Six quantum particles joined as a network of 9 bonds: bounds from springs

Six distinguishable particles of mass 1, except that number 2 has mass 10, move in the three-dimensional continuum at zero total momentum. They are bonded along 12, 15, 16, 23, 34, 36, 45, 46, 56, and H = Σpᵢ²/2mᵢ + Σ_bonds v(r), with ħ = 1. Bound the ground-state energy E for v = −1/√r and v = r⁴.

Bounds are rounded outwards (lower ones down, upper ones up), and the constants in their formulas in the safe direction. Percentages come from the printed numbers.

If the kinetic energy is at least Σap², with each p conjugate to its bond, then E is at least the sum of the lowest levels e(a) of ap² + v. The naive split divides each particle's 1/2m equally among its bonds. Any springs kr²/2 on the bonds give a split that wastes nothing: if their ground state has ⟨r²⟩ = (3/2)D on a bond, then a = kD²/2 and p = Σₗ⟨rₗ·r⟩pₗ/⟨r²⟩ (optimized Hall–Post). In the tables D, a and e are rounded down in turn, and sums count each bond of a row. For k = 1 the normal modes' z = ω² solve (z² − 7z + 11)(5z³ − 46z² + 113z − 45) = 0, and are 0.491, 2.38, 3.56, 4.62, 5.15, so Σω = ΣD ≈ 8.549.
bonds | naive a | D | a
12, 23 | 1/6 + 1/40 = 23/120 | 0.78101 | 0.30498
15, 34 | 1/6 + 1/6 = 1/3 | 1.03081 | 0.53128
16, 36 | 1/6 + 1/8 = 7/24 | 0.98598 | 0.48607
45 | 1/6 + 1/6 = 1/3 | 1.03161 | 0.53210
46, 56 | 1/6 + 1/8 = 7/24 | 0.96081 | 0.46157

For v = −1/√r, scaling gives e(a) ≥ −0.438042/a^(1/3). The best springs obey k ∝ 1/D^(5/4), solved by iteration (0.05 s) and rounded.
bond | naive e | e at k = 1 | tuned k | D | a | e
12 (×2) | −0.7598 | −0.6508 | 1 | 0.8398 | 0.3526 | −0.6201
15 (×2) | −0.6318 | −0.5409 | 0.58 | 1.3042 | 0.4932 | −0.5545
16 (×2) | −0.6606 | −0.5572 | 0.63 | 1.2095 | 0.4608 | −0.5672
45 | −0.6318 | −0.5406 | 0.55 | 1.3529 | 0.5033 | −0.5507
46 (×2) | −0.6606 | −0.5669 | 0.62 | 1.2332 | 0.4714 | −0.5629
Summing over bonds gives E ≥ −6.0574 (naive), −5.1722 (k = 1) and −5.1601 (tuned k). Parabolas α + 0.0729 kr²/2 that touch v lie above it, so envelope theory gives Σα + (3/2)Σω ≤ −7.0776 + 10.4851 × √0.0729, and E ≤ −4.2466. A Gaussian with variances sD has ⟨H⟩ ≤ 2.6213/s − 7.4762/s^(1/4), so E ≤ −5.0092 at s = 1.57. Write it as exp(−ρ²/4s). Any function of this hyperradius ρ sees at most −0.69902∇² − 14.399/√ρ in 15 dimensions, the operator that reproduces those terms, so E ≤ −5.0419. A sum of 50 Gaussians reaches −5.0922 (13 s).
Thus −5.1601 ≤ E ≤ −5.0922. Relative to the best upper bound, the three splits fall short by 19%, 1.6% and 1.3%, and the envelope misses by 17%. Tuning the springs closes 15% of the gap left at k = 1.

For v = r⁴, scaling gives e(a) ≥ 3.79967 a^(2/3). The best springs obey k ∝ D, solved by iteration (0.04 s) and rounded.
bond | naive e | e at k = 1 | tuned k | D | a | e
12 (×2) | 1.263 | 1.7215 | 0.81 | 0.84189 | 0.28705 | 1.6534
15 (×2) | 1.826 | 2.4924 | 1 | 1.04704 | 0.54814 | 2.5449
16 (×2) | 1.671 | 2.3489 | 0.97 | 1.01220 | 0.49690 | 2.3837
45 | 1.826 | 2.4950 | 1 | 1.04229 | 0.54318 | 2.5295
46 (×2) | 1.671 | 2.2693 | 0.94 | 0.98023 | 0.45159 | 2.2365
Summing over bonds gives E ≥ 14.688 (naive), 20.1592 (k = 1) and 20.1665 (tuned k). Parabolas α + 3.4 kr²/2 that touch v lie below it, so envelope theory gives Σα + (3/2)Σω ≥ −5.752 + 12.460 × √3.4, and E ≥ 17.223. A Gaussian with variances sD has ⟨H⟩ ≤ 3.1151/s + 130.02 s², so E ≤ 20.422 at s = 0.229. Functions of its hyperradius see at most −0.83070∇² + 0.50989 ρ⁴ in 15 dimensions, so E ≤ 20.343. A sum of 50 Gaussians reaches 20.256 (2.0 s).
Thus 20.1665 ≤ E ≤ 20.256. Relative to the best upper bound, the three splits fall short by 27%, 0.48% and 0.44%, and the envelope misses by 15%. Tuning the springs closes 8% of the gap left at k = 1.